Casimir bounds for V₄ as a butterfly

Sites 1, 2 are V⁴⁺ (s = 1/2); sites 3, 4 are V³⁺ (s = 1). H = Σ J Sᵢ·Sⱼ over 5 bonds (model values, cm⁻¹):
J = 60 on 1–2
J = 40 on 1–3, 1–4, 2–3, 2–4
Bound E₀, the lowest of its 36 energies, by splitting H into solvable pieces.

Bounds are rounded outwards (lower ones down, upper ones up). Gaps come from the printed bounds.

If H is a sum of pieces, E₀ is at least the sum of their lowest eigenvalues. S(A) sums the spins on the sites A, so S(A)² = Σ s(s+1) + 2Σ Sᵢ·Sⱼ. Two such spins of sizes a and b, coupled to c (written a ⊗ b → c), have S(A)·S(B) = [c(c+1) − a(a+1) − b(b+1)]/2. Images are under the 4 symmetries generated by (3 4) and (1 2).

Minimizing each bond, E₀ ≥ −60×(1/2)×(1/2 + 1) − 4×40×(1/2)×(1 + 1) = −205. That would need S₁·S(2,3,4) = −0.75 − 2×1 = −2.75, below its minimum −1.75.

A star is a site with some of its neighbours. A linear program shares the couplings among stars:
  30 S₁·S(2,3,4) ≥ −30×(1/2)×(5/2 + 1) = −52.5; likewise S₂·S(1,3,4)
  10 S₁·S(3,4) ≥ −10×(1/2)×(2 + 1) = −15; likewise S₂·S(3,4)
Pairs in several pieces get their full J: 2×30 = 60 on 1–2; 30 + 10 = 40 on 1–3 (and pairs equivalent by symmetry). So E₀ ≥ −2×52.5 − 2×15 = −135. Triangles such as S(1,2,3)² gain nothing. Bicliques such as S(1,2)·S(3,4) gain nothing.

S(A)², S(B)² and S(A)·S(B) commute, so mixed pieces are solvable too, bonded or not:
  40 S(1,2)·S(3,4) + 30 S(1,2)² is least at 1 ⊗ 2 → 1: 40×(−3) + 30×2 = −60
Subtract the squares' s(s+1) terms, 60×0.75 = 45. So E₀ ≥ −60 − 45 = −105.

Any state's mean energy bounds E₀ from above. A collinear state with 3, 4 down frustrates 1–2 and gives −4×20 + 15 = −65. In a coupled state Sᵢ acts as gᵢS(A) (projection theorem), with g = 1 at first. Joining A to B adds the energy K times the product S(A)·S(B), where K = Σ J gᵢgⱼ over the bonds between them:
  Align S(1,2) to 1: g = 1/2, inner bonds 60×0.25 = 15.
  Align S(3,4) to 2: g = 1/2.
  S(1,2) with S(3,4), 1 ⊗ 2 → 1: product (2 − 2 − 6)/2 = −3, K = 4×40×(1/2)×(1/2) = 40, energy −120.
So E₀ ≤ 15 − 120 = −105, with S = 1.

method | certified E₀ | relative gap to −105.00
5 bonds | ≥ −205.00 | 95.2%
+ 10 stars | ≥ −135.00 | 29%
+ 2 triangles | ≥ −135.00 | 29%
+ 1 biclique | ≥ −135.00 | 29%
1 piece as above | ≥ −105.00 | 0
SDP, ⟨O†O⟩ ≥ 0 for O linear in the spins (3 moments, <0.1 s) | ≥ −150.96 | 44%
SDP, O quadratic (8 moments, <0.1 s) | ≥ −105.0001 | <0.001%
collinear | ≤ −65.00 | 38%
coupled | ≤ −105.00 | 0

The bounds meet: E₀ = −105 cm⁻¹ exactly, and the coupled state minimizes every piece of the last split at once.